Rydberg blockade on a 29-site patch of the kagome lattice, at detuning Δ = 4

29 atoms sit on a triangular grid of spacing 1 (dots are empty):
   1   .   .   .   .
 .   2   3   4   5   .
   .   6   .   7   .
 8   9  10  11  12  13
  14   .  15   .  16
17  18  19  20  21  22
   .  23   .  24   .
 .  25  26  27  28   .
  29   .   .   .   .
A radius of 1.9 blockades 82 pairs. No such pair may be doubly excited. In units of half the Rabi frequency, H = −Σ σˣᵢ − Δk on the allowed configurations, where k counts excited atoms and Δ = 4. Bound the lowest energy E₀.

Bounds, including those on Hψ/ψ, ⟨k⟩ and the cliques' levels, are rounded outwards (lower ones down, upper ones up). Widths come from the printed bounds.

Keeping the blockade only inside the cliques {1,2,3}, {4,5,7}, {6,10,11}, {8,9,14}, {12,21}, {13,16,22}, {15,19,20}, {17,18,23}, {24,27,28}, {25,26,29} enlarges the space, which can only lower the energy. Each clique is then a superatom whose drive grows as √size, with lowest level −(4 + √(16 + 4×3))/2 > −4.646 and −(4 + √(16 + 4×2))/2 > −4.45, so E₀ ≥ −9×4.646 − 4.45 = −46.264.

Off-diagonal elements are ≤ 0, so E₀ ≥ min Hψ/ψ for any ψ > 0 (Barta). The N(k) configurations with k excitations leave at most F(k) atoms free to be excited. Take ψ = 1.59ᵏ. Then Hψ/ψ (last column) is lowest for an excited set that leaves the most free:
k | N | such a set | its free atoms | F | −k/1.59 − 4k − 1.59F ≥
0 | 1 | {} | {1…29} | 29 | −46.11
1 | 29 | {1} | {4…29} | 26 | −45.97
2 | 324 | {1,29} | {4…24,27,28} | 23 | −45.83
3 | 1814 | {1,5,13} | {6,8,9,10,11,14,15,17…21,23…29} | 19 | −44.1
4 | 5565 | {1,5,13,29} | {6,8,9,10,11,14,15,17…21,23,24,27,28} | 16 | −43.96
5 | 9653 | {1,4,12,22,28} | {8,9,10,14,17,18,19,20,23,25,26,29} | 12 | −42.23
6 | 9418 | {1,4,8,10,18,29} | {12,13,16,20,21,22,24,27,28} | 9 | −42.09
7 | 4918 | {1,4,8,10,12,22,28} | {18,20,23,25,26,29} | 6 | −41.95
8 | 1230 | {1,4,8,10,12,20,22,28} | {18,25,26,29} | 4 | −43.4
9 | 142 | {1,4,8,10,12,18,20,22,28} | {26,29} | 2 | −44.85
10 | 8 | {1,4,8,10,12,18,20,22,26,28} | {} | 0 | −46.29
So this ψ gives E₀ ≥ −46.29. From above, ψ = 7.5ᵏ weights the rows by N×56.25ᵏ, mostly k = 8 (3.6%), k = 9 (23.1%) and k = 10 (73.1%). The unrounded weights give ⟨k⟩ ≥ 9.690, so E₀ ≤ −(4 + 2/7.5)⟨k⟩ ≤ −41.34.

Now let ψ be any function of k. Barta gives E₀ ≥ −44.53 if every ratio r(k) = ψ(k+1)/ψ(k) has F(k)r(k) ≤ 44.53 − 4k − k/r(k−1). Rounding each down:
  r(0) = 44.53/29 → 1.535
  r(1) = (44.53 − 4 − 1/1.535)/26 → 1.533
  r(2) = (44.53 − 8 − 2/1.533)/23 → 1.531
  r(3) = (44.53 − 12 − 3/1.531)/19 → 1.608
  r(4) = (44.53 − 16 − 4/1.608)/16 → 1.627
  r(5) = (44.53 − 20 − 5/1.627)/12 → 1.788
  r(6) = (44.53 − 24 − 6/1.788)/9 → 1.908
  r(7) = (44.53 − 28 − 7/1.908)/6 → 2.143
  r(8) = (44.53 − 32 − 8/2.143)/4 → 2.199
  r(9) = (44.53 − 36 − 9/2.199)/2 → 2.218
and finally 44.53 − 40 − 10/2.218 ≈ 0.021 ≥ 0. This is a tridiagonal eigenproblem with squared off-diagonals (k+1)F(k) = 29, 52, 69, 76, 80, 72, 63, 48, 36, 20. Rayleigh's upper bound replaces F(k) by its mean (k+1)N(k+1)/N(k), giving 29, 2²×324/29 ≈ 44.7, 3²×1814/324 ≈ 50.4, 4²×5565/1814 ≈ 49.1, 5²×9653/5565 ≈ 43.4, 6²×9418/9653 ≈ 35.1, 7²×4918/9418 ≈ 25.6, 8²×1230/4918 ≈ 16.0, 9²×142/1230 ≈ 9.35, 10²×8/142 ≈ 5.63.

Barta's and Rayleigh's bounds, each optimized separately, with parameters counted after symmetry and widths relative to the 2.7913 that driving provably gains below −40:
  ψ(k), from the two tridiagonal eigenvalues (10 parameters): [−44.5212, −41.3487], 114%
  a factor per excited atom (16 parameters, 0.2 s): [−45.5179, −42.2293], 118%
  × a function of k (25 parameters, 0.7 s): [−43.6315, −42.2295], 50%
  × a factor per free atom (40 parameters, 4 s): [−42.8506, −42.7459], 3.8%
  × pair factors at distance 2 in the blockade graph (113 parameters, 39 s): [−42.8053, −42.7865], 0.67%
  eigenvector (all 33,102 configurations, 0.1 s): [−42.7914, −42.7913]

Eigenvectors also give E₀ ≥ −40.4521 at Δ = 3.75 and −45.1464 at 4.25. By concavity in Δ, the ground state's ⟨k⟩ lies between 4(42.7913 − 40.4521) = 9.3568 and 4(45.1464 − 42.7913) = 9.4204. So a measurement finds one of the 8 maximum independent sets with probability ≥ ⟨k⟩ − 9 ≥ 0.3568 (numerically 0.53).